Ground-state bootstrap of a triangle of quartic oscillators with a tail

On the whole of ℝ⁴, with ħ = 1, H = ½(p_x² + p_y² + p_z² + p_w²) + V and
  V = (x² + y² + z² + w²) + 0.1(x⁴ + y⁴ + z⁴ + w⁴) − 0.25(xy + xz + yz + zw).
Bound the ground energy E₀ on both sides.

Bounds, including derived ones, are rounded outwards (lower ones down, upper ones up). Widths and growth factors come from the printed numbers, and keep two significant digits.

Expanded, V = 0.1x⁴ + 0.1y⁴ + 0.1z⁴ + 0.1w⁴ + x² − 0.25xy − 0.25xz + y² − 0.25yz + z² − 0.25zw + w². The ground state is invariant under (x, y, z, w) → (−x, −y, −z, −w) and (x, y) → (y, x). The partial derivatives of V are
  V_x = 0.4x³ + 2x − 0.25y − 0.25z
  V_y = 0.4y³ − 0.25x + 2y − 0.25z
  V_z = 0.4z³ − 0.25x − 0.25y + 2z − 0.25w
  V_w = 0.4w³ − 0.25z + 2w
Stationarity, ⟨[H, O]⟩ = 0, gives
  O = xp_x: ⟨p_x²⟩ = 0.4⟨x⁴⟩ + 2⟨x²⟩ − 0.25⟨xy⟩ − 0.25⟨xz⟩
  O = zp_z: ⟨p_z²⟩ = 0.4⟨z⁴⟩ − 0.25⟨xz⟩ − 0.25⟨yz⟩ + 2⟨z²⟩ − 0.25⟨zw⟩
  O = wp_w: ⟨p_w²⟩ = 0.4⟨w⁴⟩ − 0.25⟨zw⟩ + 2⟨w²⟩
  O = xp_z − zp_x: −0.4⟨x³z⟩ + 0.4⟨xz³⟩ − 0.25⟨x²⟩ − 0.25⟨xy⟩ − 0.25⟨xw⟩ + 0.25⟨yz⟩ + 0.25⟨z²⟩ = 0
  O = xp_w − wp_x: −0.4⟨x³w⟩ + 0.4⟨xw³⟩ − 0.25⟨xz⟩ + 0.25⟨yw⟩ + 0.25⟨zw⟩ = 0
  O = yp_z − zp_y: −0.4⟨y³z⟩ + 0.4⟨yz³⟩ − 0.25⟨xy⟩ + 0.25⟨xz⟩ − 0.25⟨y²⟩ − 0.25⟨yw⟩ + 0.25⟨z²⟩ = 0
So E₀ = ⟨ε⟩, with ε = 0.3x⁴ + 0.3y⁴ + 0.3z⁴ + 0.3w⁴ + 2x² − 0.5xy − 0.5xz + 2y² − 0.5yz + 2z² − 0.5zw + 2w².

Every state has ⟨O†O⟩ ≥ 0, and the ground state also has ⟨O†[H, O]⟩ ≥ 0, as O cannot lower its energy. For O = ∂_x + W, with a polynomial W, these are ⟨P⟩ ≥ 0 and ⟨N⟩ ≥ 0, where
  P = xV_x + W² − W_x, N = ½V_xx − 2WV_x + 0.5|∇W|², and likewise in the other variables.

From above:
  O = ∂_x + 1.6x + 0.01y + 0.01z: N₁ = −1.28x⁴ − 0.008x³y − 0.008x³z − 5.8x² + 0.76xy + 0.76xz + 0.005y² + 0.01yz + 0.005z² + 2.2801
  O = ∂_y + 0.01x + 1.6y + 0.01z: N₂ = −0.008xy³ − 1.28y⁴ − 0.008y³z + 0.005x² + 0.76xy + 0.01xz − 5.8y² + 0.76yz + 0.005z² + 2.2801
  O = ∂_z + 0.01x + 0.01y + 1.6z + 0.01w: N₃ = −0.008xz³ − 0.008yz³ − 1.28z⁴ − 0.008z³w + 0.005x² + 0.01xy + 0.76xz + 0.01xw + 0.005y² + 0.76yz + 0.01yw − 5.8z² + 0.76zw + 0.005w² + 2.28015
  O = ∂_w + 0.01z + 1.6w: N₄ = −0.008zw³ − 1.28w⁴ + 0.005z² + 0.76zw − 5.8w² + 2.28005
  −ε − 0.33N₁ − 0.33N₂ − 0.33N₃ − 0.33N₄ = 0.1224x⁴ + 0.00264x³y + 0.00264x³z + 0.00264xy³ + 0.00264xz³ + 0.1224y⁴ + 0.00264y³z + 0.00264yz³ + 0.1224z⁴ + 0.00264z³w + 0.00264zw³ + 0.1224w⁴ − 0.0893x² − 0.0049xy − 0.0049xz − 0.0033xw − 0.0893y² − 0.0049yz − 0.0033yw − 0.09095z² − 0.0016zw − 0.08765w² − 3.009732
This is −3.085 plus a sum of squares, whose exact Gram matrix has size 11.
Hence E₀ ≤ 3.085.

Give weight 1 to x, y, z and w and weight 2 to each momentum. Both conditions, for all O up to a total weight, and stationarity, for products of two such O, form a semidefinite program in the moments. Its least and greatest ⟨H⟩ bound E₀, and its duals are checked exactly. The width between the bounds is relative to the zero-point energy, E₀ − min V ≈ 2.95.

constraints | free moments | lower | upper | width | seconds
⟨V⟩ with position moments only | 29 | −0.0001 | none | — | 0.05
weight 2, without ⟨O†[H, O]⟩ ≥ 0 | 26 | 2.866 | none | — | 0.07
weight 2 (19 operators) | 26 | 2.866 | 3.07 | 0.069 | 0.09
weight 3 (55 operators) | 88 | 2.954599 | 2.9569 | 7.8×10⁻⁴ | 1
weight 4 (140 operators) | 228 | 2.95466978 | 2.9546740 | 1.4×10⁻⁶ | 19

Trial states give E₀ ≤ 2.9637 (Hartree product) and E₀ ≤ 2.95466986 (15 oscillator states a variable). The bootstrap's upper bound passes the first at weight 3.

With constraints left out at weight 3, each bound's distance from the opposite end of the best interval, [2.95466978, 2.95466986], grows by the factor in brackets:

restriction | lower | upper
no O above weight 2 mixes variables | 2.95455 (×1.7) | 2.9571 (×1.1)
no O above weight 2 mixes three variables | 2.954599 (×1.0) | 2.9569 (×1.0)
⟨O†O⟩ only without momenta | 1.89 (×15000) | 3.06 (×47)
⟨O†[H, O]⟩ ≥ 0 only to weight 2, stationarity kept | 2.866 (×1300) | 3.07 (×52)
⟨O†O⟩ only to weight 2 | 2.866 (×1300) | 3.07 (×52)

The same constraints bound other means. The further columns are uncertified.

mean of | certified at weight 3 | a loose optimum at weight 2, without ⟨O†[H, O]⟩ ≥ 0 | Hartree product state
x² | [0.32628, 0.32712] | 0.35 | 0.32
z² | [0.32755, 0.32842] | 0.35 | 0.32
w² | [0.32480, 0.32560] | 0.34 | 0.32
xy | [0.01849, 0.01897] | 0.022 | 0 within 10⁻⁴
zw | [0.01712, 0.01759] | 0.021 | 0 within 10⁻⁴
yw | [0.00130, 0.00171] | 0.0020 | 0 within 10⁻⁴
x⁴ | [0.3127, 0.3195] | 0.12 | 0.31
p_x² | [0.7698, 0.7710] | 0.73 | 0.77

The covariance of x and y is in [0.01849, 0.01897], so they are correlated. O = 0.88x + 0.88y + z + 0.46w − 0.02x³ − 0.02y³ has zero mean, ⟨O[H, O]⟩ ≤ 1.3469 and ⟨O²⟩ ≥ 0.9898, so E₁ − E₀ ≤ 1.361 (diagonalization gives 1.355). The harmonic approximation min V + ½Σω, with min V ≈ 0 and ω ≈ 1.21, 1.39, 1.5, 1.54, gives 2.82, which is provably too low.